Three protons and five neutrons in the 0g9/2 shell with a Gaussian force: bounds on the lowest I = 16, T = 1 level

Three protons and five neutrons occupy one j = 9/2 orbit, a finite basis of 20 states, as in the simplest model of ⁸⁸Tc on a ⁸⁰Zr core. In MeV,
H = −2 n₀ − 1.53 n₁ − 1.62 n₂ − 1.55 n₃ − 1.08 n₄ − 1.57 n₅ − 0.67 n₆ − 1.79 n₇ − 0.34 n₈ − 3.09 n₉,
where n_J counts the pairs of angular momentum J = 0, …, 9 (isospin 1 for even J, 0 for odd). The pair energies come, scaled and rounded, from an attraction ∝ exp(−r²/μ²) that acts only in even partial waves, with μ = 2 in units of the oscillator length. Bound E, the lowest of the 23 levels with total spin I = 16 and isospin T = 1.

Bounds are rounded outwards (lower ones down, upper ones up), and the certificate's collected terms down. Gaps and percentages come from the printed numbers.

⟨H⟩ depends only on the mean n_J ≥ 0, so minimizing it under any conditions that every state obeys bounds E from below. There are 8·7/2 = 28 pairs, so E ≥ 28·(−3.09) = −86.52. Written as a sum over pairs, T² fixes Y = n₀ + n₂ + n₄ + n₆ + n₈ at T(T + 1)/2 + 3·8·6/8 = 19. Likewise I² fixes X = 2 n₁ + 6 n₂ + 12 n₃ + 20 n₄ + 30 n₅ + 42 n₆ + 56 n₇ + 72 n₈ + 90 n₉ at I(I + 1) + 8·6·j(j + 1) = 272 + 1188 = 1460. These sum rules give −50.83, at n₀ = 359/36, n₈ = 325/36 and n₉ = 9.

The square of the rank-k multipole operator (k = 2, …, 9) can't be negative. Recoupled into pairs, it is G_k = 8 + 2 Σ R_k(J) n_J ≥ 0, with R_k(J) = −10(−1)^J{9/2 9/2 J; 9/2 9/2 k} (a 6j symbol). The isovector one (k ≥ 1) is G′_k = 24 + 2 (Σ_(J even) − 3 Σ_(J odd)) R_k(J) n_J ≥ 0. The SO(5) quasi-spin Casimir gives n₀ = [(8 − v)(18 − v)/4 + t(t + 1) − 2]/10 at seniority v and reduced isospin t. State counting allows (v, t) = (6, 2), (6, 1), (6, 0) and (8, 1), with n₀ = 1, 3/5, 2/5 and 0, so n₀ ≤ 1.

Of these 18 inequalities the minimum violates eight. Each step imposes the violated one that raises the bound most. Only the closest runners-up are named, and bounds come from the unrounded minima.
1. G′₁ = 24 − (198 n₀ − 570 n₁ + 174 n₂ − 450 n₃ + 118 n₄ − 234 n₅ + 30 n₆ + 78 n₇ − 90 n₈ + 486 n₉)/99 is −31.9 there. Imposing G′₁ ≥ 0 gives E ≥ −42.77, at n₀ = 347/48, n₁ ≈ 2.24, n₈ = 565/48 and n₉ ≈ 6.76. In its place, G₉ (which was −12) would give −46.49, G′₃ (which was −21) would give −47.08 and G₃ (which was −15) would give −48.01.
2. G₃ = 8 − (6006 n₀ + 4550 n₁ + 2093 n₂ − 555 n₃ − 2429 n₄ − 2709 n₅ − 1120 n₆ + 1568 n₇ + 2940 n₈ − 1764 n₉)/3003 is −17.4 there. Imposing G₃ ≥ 0 gives E ≥ −39.88, at n₀ ≈ 3.307, n₃ ≈ 2.532, n₄ ≈ 5.431, n₈ ≈ 10.262 and n₉ ≈ 6.468. In its place, n₀ ≤ 1 would give −41.13, G₅ (which was −13) would give −41.47 and G₉ (which was −2.8) would give −41.87.
3. Imposing n₀ ≤ 1 gives E ≥ −39.80, at n₀ = 1, n₂ ≈ 4.06, n₃ ≈ 2.53, n₄ ≈ 3.47, n₈ ≈ 10.47 and n₉ ≈ 6.47. In its place, G₇ (which was −3.1) would give −39.86.
4. G₄ = 8 + (2574 n₀ + 1534 n₁ + 39 n₂ − 1041 n₃ − 1051 n₄ − 51 n₅ + 984 n₆ + 664 n₇ − 1116 n₈ + 324 n₉)/1287 is −2.21 there. Imposing G₄ ≥ 0 gives E ≥ −39.75, at n₀ = 1, n₂ ≈ 4.26, n₃ ≈ 2.53, n₄ ≈ 2.48, n₆ ≈ 1.27, n₈ ≈ 9.98 and n₉ ≈ 6.47. In its place, G′₃ (which was −1.1) would give −39.78.
5. G′₃ = 24 − (6006 n₀ − 13650 n₁ + 2093 n₂ + 1665 n₃ − 2429 n₄ + 8127 n₅ − 1120 n₆ − 4704 n₇ + 2940 n₈ + 5292 n₉)/3003 is −1.1 there. Imposing G′₃ ≥ 0 gives E ≥ −39.74, at n₀ = 1, n₁ ≈ 0.162, n₂ ≈ 4.11, n₃ ≈ 2.35, n₄ ≈ 2.76, n₆ ≈ 1.14, n₈ ≈ 10.00 and n₉ ≈ 6.49.
6. G′₂ = 24 + (66 n₀ − 174 n₁ + 43 n₂ − 69 n₃ + n₄ + 57 n₅ − 32 n₆ + 96 n₇ − 12 n₈ − 108 n₉)/33 is −0.31 there. Imposing G′₂ ≥ 0 gives E ≥ −39.71, at n₀ = 1, n₁ ≈ 0.197, n₂ ≈ 4.10, n₃ ≈ 2.24, n₄ ≈ 2.81, n₅ ≈ 0.0921, n₆ ≈ 1.07, n₈ ≈ 10.03 and n₉ ≈ 6.47.
Now all 18 hold. For a certificate, subtract the conditions with rounded multipliers, collect terms, and give all 28 pairs the lowest coefficient:
H ≥ H − 0.26224 G′₁ − 0.18316 G₃ − 0.086381 (1 − n₀) − 0.050525 G₄ − 0.051192 G′₃ − 0.07099 G′₂ − 1.5421 (Y − 19) − 0.012279 (X − 1460)
≥ 36.0452 − 2.7056 n₀ − 2.7056 n₁ − 2.7056 n₂ − 2.7056 n₃ − 2.7056 n₄ − 2.7056 n₅ − 2.7056 n₆ − 2.4882 n₇ − 2.7056 n₈ − 2.7056 n₉
≥ 36.0452 − 28·2.7056 ≥ −39.72. The unrounded certificate, which isn't printed, proves the stronger −39.71.
Leaving out one group at a time, the linear program falls to −46.47 without the G′_k, to −40.96 without the odd-rank G_k, to −39.84 without seniority and to −39.78 without the even-rank G_k.

Trial states in this sector bound E from above. One of greatest G₂, with n_J ≈ 0.25, 0.38, 2.64, 1.03, 3.05, 1.07, 4.19, 1.86, 8.87, 4.66, gives E ≤ −35.48. The best I = 16, T = 1 vector in 86 determinants (20 ms), with n_J ≈ 0.29, 0.33, 2.23, 1.02, 3.52, 1.02, 4.49, 1.82, 8.47, 4.80, gives E ≤ −35.67. The best vector's excess of 4.05 MeV over −39.72 comes from the certificate's terms (multiplier times value in the unrounded state), led by 0.26224·5.64 for G′₁ (37%), 0.18316·4.58 for G₃ (21%), 0.051192·10.7 for G′₃ (14%), 0.07099·7.59 for G′₂ (13%) and 0.2174·1.82 for n₇ (10%).

For O of the form a†a†a† (T1) or a†a†a (T2), the three-body terms of O†O + OO† ≥ 0 cancel, which leaves 49 matrix conditions on the n_J, of size ≤ 10. Step 6 violates 21, above all T2 at rank 5/2 and isospin 1/2. That one implies 23 n₀ + 32 n₁ + 14 n₂ − 9 n₃ + 16 n₄ − 4 n₅ + 31 n₆ + 117 n₇ − 27 n₈ − 23 n₉ ≥ 0, where step 6 has −275, and this cut alone gives −38.83. With all 49, a minimum (uncertified) has n_J ≈ 0.93, 0.45, 2.84, 0.83, 2.85, 0.88, 3.49, 1.56, 8.88, 5.27.
conditions | E ≥ | gap | time
sum rules | −50.83 | 828% | <1 ms
linear program | −39.71 | 221% | 2 ms
+ T1 | −39.09 | 187% | 20 ms
+ T2 | −37.36 | 92% | 50 ms
Gaps to the upper bound are shares of the 1.83 MeV of binding below −33.84, the mean energy of all T = 1 states. So −37.36 ≤ E ≤ −35.67 MeV, with the lower bound from the T2 row, whose own certificate isn't printed.

Nearby spins have these numbers of levels, two lower bounds and upper bound.
I | levels | linear program | + T1, T2 | E ≤
12 | 63 | −40.97 | −38.80 | −37.28
13 | 55 | −40.68 | −38.48 | −37.18
14 | 41 | −40.39 | −38.14 | −36.51
15 | 34 | −40.09 | −37.76 | −36.50
16 | 23 | −39.71 | −37.36 | −35.67
17 | 18 | −39.30 | −36.93 | −35.73
18 | 11 | −38.82 | −36.46 | −34.94
19 | 8 | −38.35 | −35.98 | −34.89
A further trial vector, of unrestricted spin, puts the lowest T = 1 level at or below −38.99. Run on all 24 possible spins, listed or not, the linear program leaves I ≤ 17 for it, the least bound among the rest being −38.82 at I = 18. Adding T1 and T2 leaves I ≤ 11, the least bound among the rest being −38.80 at I = 12.